A ladder of bounds on the lowest ¹A₁, ³A₁ and ³B₂ levels of CH₂⁶⁺ (isosceles triangle with apex angle 45°, R = 1 bohr)

Two electrons move in the continuum around fixed nuclei: H(1) and H(2) are each a distance R from C, at an angle of 45°, where R = 1. In atomic units Ĥ = h₁ + h₂ + 1/r₁₂, with h = −∇²/2 − 1/r_H(1) − 6/r_C − 1/r_H(2). Energies omit the nuclear repulsion, 1/0.765 + 2·6/1 ≈ 13.307. The point group is C2v, with H(1) at (0, 0.38, −0.69), C at (0, 0, 0.23) and H(2) at (0, −0.38, −0.69). In each of the sectors ¹A₁ (totally symmetric), ³A₁ and ³B₂ (transforming like y), the levels are E₀ ≤ E₁ ≤ …, with each multiplet counted once. Enclose E₀.

Bounds are rounded outwards (lower ones and ρ down, upper ones up). Percentage gaps come from the printed numbers.

The simplest bound unites the centres. With the hydrogen-like g_A = −∇²/2 − 8/r_A, h = (1/8)g_H(1) + (3/4)g_C + (1/8)g_H(2), so dropping the repulsion and filling each g's shells gives at least −64 for singlets (1s²) and −40 for triplets (1s 2s). The states of h below −1.56 are counted by the eigenvalues above 1 of its Birman–Schwinger kernel. Expanding that in 1950 Sturmians, with a bound on the rest, shows that eigenvalue number 31 is at most 0.937, so there are only 30: 13×a₁ + 7×b₂ + 7×b₁ + 3×a₂. Gaussian orbitals |i⟩ approximate those, and 7×a₁ + 4×b₂ + 3×b₁ + a₂ more allow for correlation. Bounds on their residuals prove h ≥ Σ eᵢ|i⟩⟨i| − 1.56(1 − P), where P projects on all 45. These are the main ones used below, with their radius about the centre of charge, their mean inverse distance from each kind of centre (which shows where they sit) and their e:

orbital | √⟨r²⟩ | ⟨1/r_H(1)⟩ | ⟨1/r_C⟩ | e
1a₁ | 0.366 | 1.01 | 6.00 | −20.011
2a₁ | 0.804 | 1.67 | 1.50 | −7.512
1b₂ | 0.866 | 1.03 | 1.54 | −6.403
3a₁ | 1.1 | 0.68 | 1.57 | −5.834
4a₁ | 1.3 | 1.13 | 1.03 | −3.939
2b₂ | 1.4 | 1.07 | 0.91 | −3.771
5a₁ | 1.8 | 0.76 | 0.76 | −3.370
3b₂ | 1.9 | 0.58 | 0.74 | −3.061
4b₂ | 2.4 | 0.56 | 0.52 | −2.082

¹A₁ has 20·21/2 (a₁⊗a₁) + 11·12/2 (b₂⊗b₂) + 10·11/2 (b₁⊗b₁) + 4·5/2 (a₂⊗a₂) = 341 configurations. ³A₁ has 20·19/2 (a₁⊗a₁) + 11·10/2 (b₂⊗b₂) + 10·9/2 (b₁⊗b₁) + 4·3/2 (a₂⊗a₂) = 296 configurations. ³B₂ has 20·11 (a₁⊗b₂) + 10·4 (b₁⊗a₂) = 260 configurations. Without repulsion a configuration has its bare energy, the sum of its e. A state with an electron outside P is only known to lie above −20.011 − 1.56 = −21.571, a ceiling on every bound from these orbitals. Bazley's projection restores part of the repulsion: by Cauchy–Schwarz, 1/r₁₂ is at least the operator that is (Q r₁₂ Q)⁻¹ on a set Q of configurations and 0 elsewhere, so that replacement lowers every level.

Alone in Q, a configuration is lifted by 1/⟨r₁₂⟩, which is less than its true ⟨1/r₁₂⟩, while the others stay at their bare energies. The lowest few are:

sector | configuration | bare | ⟨r₁₂⟩ | bare + 1/⟨r₁₂⟩ | ⟨1/r₁₂⟩
¹A₁ | (1a₁)² | −20.011 − 20.011 = −40.022 | 0.3649 | −37.28 | 3.75
¹A₁ | 1a₁ 2a₁ | −20.011 − 7.512 = −27.523 | 0.8908 | −26.40 | 1.50
¹A₁ | 1a₁ 3a₁ | −20.011 − 5.834 = −25.845 | 0.9209 | −24.76 | 1.52
¹A₁ | 1a₁ 4a₁ | −20.011 − 3.939 = −23.950 | 1.358 | −23.21 | 1.03
³A₁ | 1a₁ 2a₁ | −20.011 − 7.512 = −27.523 | 0.9256 | −26.44 | 1.27
³A₁ | 1a₁ 3a₁ | −20.011 − 5.834 = −25.845 | 0.9483 | −24.79 | 1.26
³A₁ | 1a₁ 4a₁ | −20.011 − 3.939 = −23.950 | 1.371 | −23.22 | 0.929
³A₁ | 1a₁ 5a₁ | −20.011 − 3.370 = −23.381 | 1.713 | −22.80 | 0.711
³B₂ | 1a₁ 1b₂ | −20.011 − 6.403 = −26.414 | 0.8675 | −25.26 | 1.39
³B₂ | 1a₁ 2b₂ | −20.011 − 3.771 = −23.782 | 1.359 | −23.05 | 0.884
³B₂ | 1a₁ 3b₂ | −20.011 − 3.061 = −23.072 | 1.810 | −22.52 | 0.704
³B₂ | 1a₁ 4b₂ | −20.011 − 2.082 = −22.093 | 2.270 | −21.65 | 0.516

With Q made of all configurations of the lowest orbitals (35 s in all), each sector's first two levels are bounded as follows:

orbitals | size of Q in ¹A₁ | E₀ ≥ | E₁ ≥ | size of Q in ³A₁ | E₀ ≥ | E₁ ≥ | size of Q in ³B₂ | E₀ ≥ | E₁ ≥
1 | 1 | −37.282 | −27.523 | 0 | −27.523 | −25.845 | 0 | −26.414 | −23.782
2 | 3 | −37.244 | −26.377 | 1 | −26.443 | −25.845 | 0 | −26.414 | −23.782
3 | 4 | −37.241 | −26.375 | 1 | −26.443 | −25.845 | 2 | −25.260 | −23.782
4 | 5 | −37.237 | −26.373 | 1 | −26.443 | −25.845 | 2 | −25.260 | −23.782
6 | 12 | −37.177 | −26.329 | 6 | −26.406 | −24.779 | 4 | −25.253 | −23.782
9 | 21 | −37.168 | −26.309 | 12 | −26.391 | −24.776 | 10 | −25.238 | −23.072
13 | 34 | −37.165 | −26.307 | 21 | −26.391 | −24.774 | 21 | −25.205 | −23.026
30 | 153 | −37.139 | −26.290 | 123 | −26.377 | −24.729 | 112 | −25.190 | −22.998
37 | 232 | −37.048 | −26.235 | 195 | −26.343 | −24.682 | 171 | −25.148 | −22.970
45 | 341 | −36.675 | −26.160 | 296 | −26.309 | −24.645 | 260 | −25.104 | −22.946

For a normalized ψ of K symmetrized correlated Gaussians, λ = ⟨Ĥ⟩ is an upper bound and r = (Ĥ − λ)ψ is the residual. If λ < ρ ≤ E₁, then (Ĥ − E₀)(Ĥ − ρ) ≥ 0, which gives Temple's E₀ ≥ λ − ‖r‖²/(ρ − λ). Even with half its kinetic energy, h is certified to stay above −40. So with T the electrons' kinetic energy and any s > 0, Ĥ + c ≥ (T + s)/2 for c = 80 + s/2. Dividing the product by Ĥ + c discounts the residual's short wavelengths, and gives the weighted bound E₀ ≥ λ − μ(ρ + c)/(ρ − λ) for a certified μ ≥ 2⟨r|(T + s)⁻¹|r⟩. Both norms are rounded up far enough to cover the rounding of λ.

¹A₁ has ρ = −26.16, s = 20 and c = 90:

K | λ | ‖r‖² | μ | Temple's bound | weighted bound | seconds
2 | −35.661 | 631 | 1.63 | −102.1 | −46.614 | 0.1
4 | −36.234 | 434 | 0.434 | −79.4 | −38.985 | 0.2
8 | −36.404 | 147 | 0.0449 | −50.8 | −36.684 | 0.5
16 | −36.4213 | 67.9 | 0.00464 | −43.04 | −36.4502 | 1.1
32 | −36.42312 | 25.6 | 0.000409 | −38.92 | −36.42567 | 2.3
64 | −36.423269 | 10.5 | 2.25×10⁻⁵ | −37.45 | −36.423409 | 6.7
128 | −36.4232763 | 6.00 | 2.27×10⁻⁶ | −37.008 | −36.4232905 | 20

In the last row ρ − λ = 10.2632763, so the weighted bound subtracts 2.27×10⁻⁶·63.84/10.2632763 ≤ 0.0000142.

³A₁ has ρ = −24.645, s = 20 and c = 90:

K | λ | ‖r‖² | μ | Temple's bound | weighted bound | seconds
4 | −26.039 | 185 | 0.197 | −158.8 | −35.275 | 0.3
8 | −26.213 | 200 | 0.152 | −153.8 | −32.549 | 0.5
16 | −26.280 | 103 | 0.0310 | −89.3 | −27.520 | 1.3
32 | −26.293 | 30.9 | 0.00415 | −45.1 | −26.458 | 2.6
64 | −26.2947 | 12.6 | 0.000288 | −33.94 | −26.3062 | 7.1
128 | −26.29486 | 5.58 | 3.10×10⁻⁵ | −29.68 | −26.29609 | 22
256 | −26.294877 | 4.72 | 6.88×10⁻⁶ | −29.16 | −26.295150 | 81

In the last row ρ − λ = 1.649877, so the weighted bound subtracts 6.88×10⁻⁶·65.355/1.649877 ≤ 0.000273.

³B₂ has ρ = −22.946, s = 20 and c = 90:

K | λ | ‖r‖² | μ | Temple's bound | weighted bound | seconds
2 | −24.328 | 365 | 1.25 | −288.5 | −84.978 | 0.1
4 | −24.877 | 263 | 0.350 | −161.1 | −37.031 | 0.3
8 | −25.037 | 134 | 0.0814 | −89.2 | −27.648 | 0.7
16 | −25.080 | 65.3 | 0.0139 | −55.7 | −25.517 | 1.7
32 | −25.0865 | 32.8 | 0.00176 | −40.5 | −25.1417 | 3.5
64 | −25.08728 | 14.3 | 0.000206 | −31.77 | −25.09374 | 8.3
128 | −25.08735 | 6.03 | 4.51×10⁻⁵ | −27.91 | −25.08877 | 24

In the last row ρ − λ = 2.14135, so the weighted bound subtracts 4.51×10⁻⁵·67.054/2.14135 ≤ 0.00142.

Here are the lower bounds together. In brackets is each one's gap to the best upper bound, relative to the ionization energy (the ion's ground energy, from a separate trial function, less this level's upper bound: −20.006 + 36.423 = 16.417 for ¹A₁, −20.006 + 26.294 = 6.288 for ³A₁, −20.006 + 25.087 = 5.081 for ³B₂).

method | ¹A₁ | ³A₁ | ³B₂
united centres | −64 (168%) | −40 (218%) | −40 (293%)
bare | −40.022 (22%) | −27.523 (20%) | −26.414 (26%)
Bazley, one configuration | −37.282 (5.2%) | −26.443 (2.4%) | −25.262 (3.4%)
Bazley, 45 orbitals | −36.675 (1.5%) | −26.309 (0.22%) | −25.104 (0.33%)
Temple | −37.008 (3.6%) | −29.16 (46%) | −27.91 (56%)
weighted | −36.4232905 (0.000086%) | −26.295150 (0.0043%) | −25.08877 (0.028%)
E₀ ∈ | [−36.4232905, −36.4232763] | [−26.295150, −26.294877] | [−25.08877, −25.08735]

³A₁ − ¹A₁ is in [10.1281263, 10.1284135], and the first row whose bound on ³A₁ proves that order is "bare". ³B₂ − ¹A₁ is in [11.3345063, 11.3359405], and the first row whose bound on ³B₂ proves that order is "bare". Adding at least 13.306 for the centres puts ¹A₁ above −23.118, at least 9.229 above separated ground-state C⁴⁺ + H⁺ + H⁺ (at most −(6 − 5/16)² ≤ −32.347, by a screened 1s² trial function). Adding at least 13.306 for the centres puts ³A₁ above −12.990, at least 5.510 above separated ground-state C⁵⁺ + H + H⁺ (−18 − 1/2 = −18.5). The lowest triplet is ³A₁, as the same methods give ³B₂ ≥ −25.08877, ³B₁ ≥ −24.946 and ³A₂ ≥ −22.546. The last trial functions have these means, which are not bounds (Σ runs over the electrons, and equivalent centres are averaged):

state | kinetic energy | r₁₂ | 1/r₁₂ | Σ1/r_H(1) | Σ1/r_C
¹A₁ | 32.355 | 0.396 | 3.434 | 2.018 | 11.363
³A₁ | 22.023 | 0.993 | 1.175 | 2.689 | 7.352
³B₂ | 21.732 | 0.957 | 1.255 | 2.038 | 7.333